How much frustration a ferromagnet on the square-kagome lattice with the diameters of its octagons survives, J = (−1, −1, J₃, −1)

Spins 1/2 sit on the infinite square-kagome lattice with the diameters of its octagons. Its 2D cell has six sites (A1, A2, B1 to B4), and B3(0,1) is B3 shifted by (0,1) cells. Each cell's 16 bonds form four symmetry classes:
class 1, J₁ = −1: A1–B1, A1–B2, A1–B3(0,1), A1–B4(0,1), A2–B1, A2–B2(−1,0), A2–B3, A2–B4(−1,0) (making a connected net)
class 2, J₂ = −1: B1–B2, B1–B3, B2–B4, B3–B4 (making squares)
class 3, J₃ > 0: A1–A1(1,0), A2–A2(0,1) (diameters, making chains)
class 4, J₄ = −1: B1–B4(−1,1), B2–B3(1,1) (diameters, making dimers)
H = Σ J Sᵢ·Sⱼ counts each bond once, with ħ = 1. Bound J₃*, the largest J₃ at which the fully polarized state is a ground state.

Bounds are rounded outwards (lower ones down, upper ones up), and a tiny safety margin can shift even round values. Gaps and percentages come from the printed bounds.

Let p₁, p₂, p₃, p₄ average the singlet projector Π = 1/4 − S·S by class. A cell's energy exceeds the polarized state's by 8p₁ + 4p₂ − 2J₃p₃ + 2p₄. Three spins obey aΠ₁₂ + bΠ₂₃ ≥ Π₁₃/(1/a + 1/b) for a, b > 0, like conductances in series. The path A1–B4(0,1)–B1(1,0)–A1(1,0) spans a class-3 bond. Sharing each ferromagnetic coupling among that path's symmetry copies gives 2 to each of its two class-1 bonds and 1 to its one class-4 bond. So J₃* ≥ 1/(2 × 1/2 + 1) = 1/2.

To test a magnon, tilt the spins by small angles proportional to u = 0, 4, 1, 1, 1, 1 on A1, A2, B1, B2, B3, B4, changing sign with each step along the second axis. A bond's Π is then proportional to (Δu)², and by class Σ(Δu)² is 4 × 1² + 4 × 3² = 40, 0, 64 and 2 × 2² = 8. So J₃* ≤ (40 + 8)/64 = 3/4 = 0.75.

Each of these optimized states lies below the polarized one for J₃ over its entry, by interval arithmetic.
state | J₃* ≤
24 unentangled spins, repeated by (2,0) (0,2), with p₃ = 0.12 | 0.803
one 16-site and one 8-site cluster, repeated by (2,0) (1,−2), with p₃ = 0.17 | 0.811
one 16-site and one 8-site cluster joined by six 4-site gates, repeated by (2,0) (1,−2), with p₃ = 0.25 | 0.808
A search for compact bound states of two, three or four magnons found none that beats one magnon.

Spread the coefficients of 8p₁ + 4p₂ − 2J₃p₃ + 2p₄ over a cluster to make an operator W, perhaps with added terms whose weights cancel over equivalent places. If W ≥ 0, then summing its symmetry copies shows that no state lies below the polarized one, so J₃* ≥ J₃. Here are six of 49 clusters tried with tuned weights, each the best trade-off of bound and simplicity in its size range, except V, picked as a weaker contrast:
I, a square with two of its twelve neighbours: A1, B1, B4(−1,1), A1(−1,0), B3, B2(−1,1)
II, a pentagon with four of its eleven neighbours: A1, B1, A2, B2(−1,0), B3(0,1), A1(−1,0), A2(0,1), B4(−1,0), B4(0,1)
III, a pentagon with five of its eleven neighbours: A1, B1, A2, B2(−1,0), B3(0,1), B4(−1,1), A1(−1,0), A2(0,1), B4(−1,0), B4(0,1)
IV, a pentagon with seven of its eleven neighbours and one further site: A1, B1, A2, B2(−1,0), B3(0,1), B4(−1,1), B2, B3, B4, A1(−1,0), A2(0,1), B1(−1,0), B1(0,1)
V, A1 with four of its six neighbours and eight further sites: A1, B1, B2, B3(0,1), B4(0,1), A2, A2(1,0), A2(0,1), A2(1,1), B1(1,0), B2(−1,0), B3(1,1), B4(−1,1)
VI, A1 with its six neighbours and eight further sites: A1, A1(1,0), A1(−1,0), B1, B2, B3(0,1), B4(0,1), B1(1,0), B2(−1,0), B3(1,1), B4(−1,1), A2, A2(1,0), A2(0,1), A2(1,1)
The table has the best J₃ at which a search by Newton's method certified each, to 0.001, with the number of free weights in brackets.
cluster | sites | equal weights | tuned weights | added pair terms | added four-site terms | gap relative to 0.750 | seconds
I | 6 | 0.499 | none free | none free | none free | 33% | 0.1
II | 9 | 0.513 | 0.632 (3) | 0.674 (7) | 0.684 (31) | 8.8% | 0.6
III | 10 | 0.626 | 0.681 (5) | 0.681 (11) | 0.685 (87) | 8.7% | 0.7
IV | 13 | 0.602 | 0.686 (8) | 0.687 (23) | not run | 8.4% | 9
V | 13 | 0.431 | 0.499 (2) | 0.692 (6) | not run | 7.7% | 2
VI | 15 | 0.701 | 0.704 (4) | 0.709 (10) | not run | 5.5% | 18

At J₃ = 0.7, number the sites of VI from 1 to 15 and share out these weights evenly:
Π, class 1, total 8: 1.94 over 1–4, 1–5, 1–6, 1–7; 1.9 over 2–8, 2–10, 3–9, 3–11; 2.25 over 4–12, 5–13, 6–14, 7–15; 1.91 over 8–13, 9–12, 10–15, 11–14
Π, class 2, total 4: 4 over 4–5, 6–7
Π, class 3, total −1.4: −0.65 over 1–2, 1–3; −0.75 over 12–14, 13–15
Π, class 4, total 2: 2 over 4–11, 5–10, 6–9, 7–8
Interval Cholesky factorization proves W ≥ 0.0045 outside the polarized multiplet, where it vanishes, so J₃* ≥ 0.7. The table's 0.704 comes from a separate certificate at that J₃, with the weights tuned to seven decimals.

The best lower bound is the table's entry for VI with added pair terms, whose certificate isn't printed. So 0.709 ≤ J₃* ≤ 0.750. Cluster VI closes 84% of the distance from 0.5 to 0.750. No state tried beats the single magnon's 0.750, but the bounds leave room for one.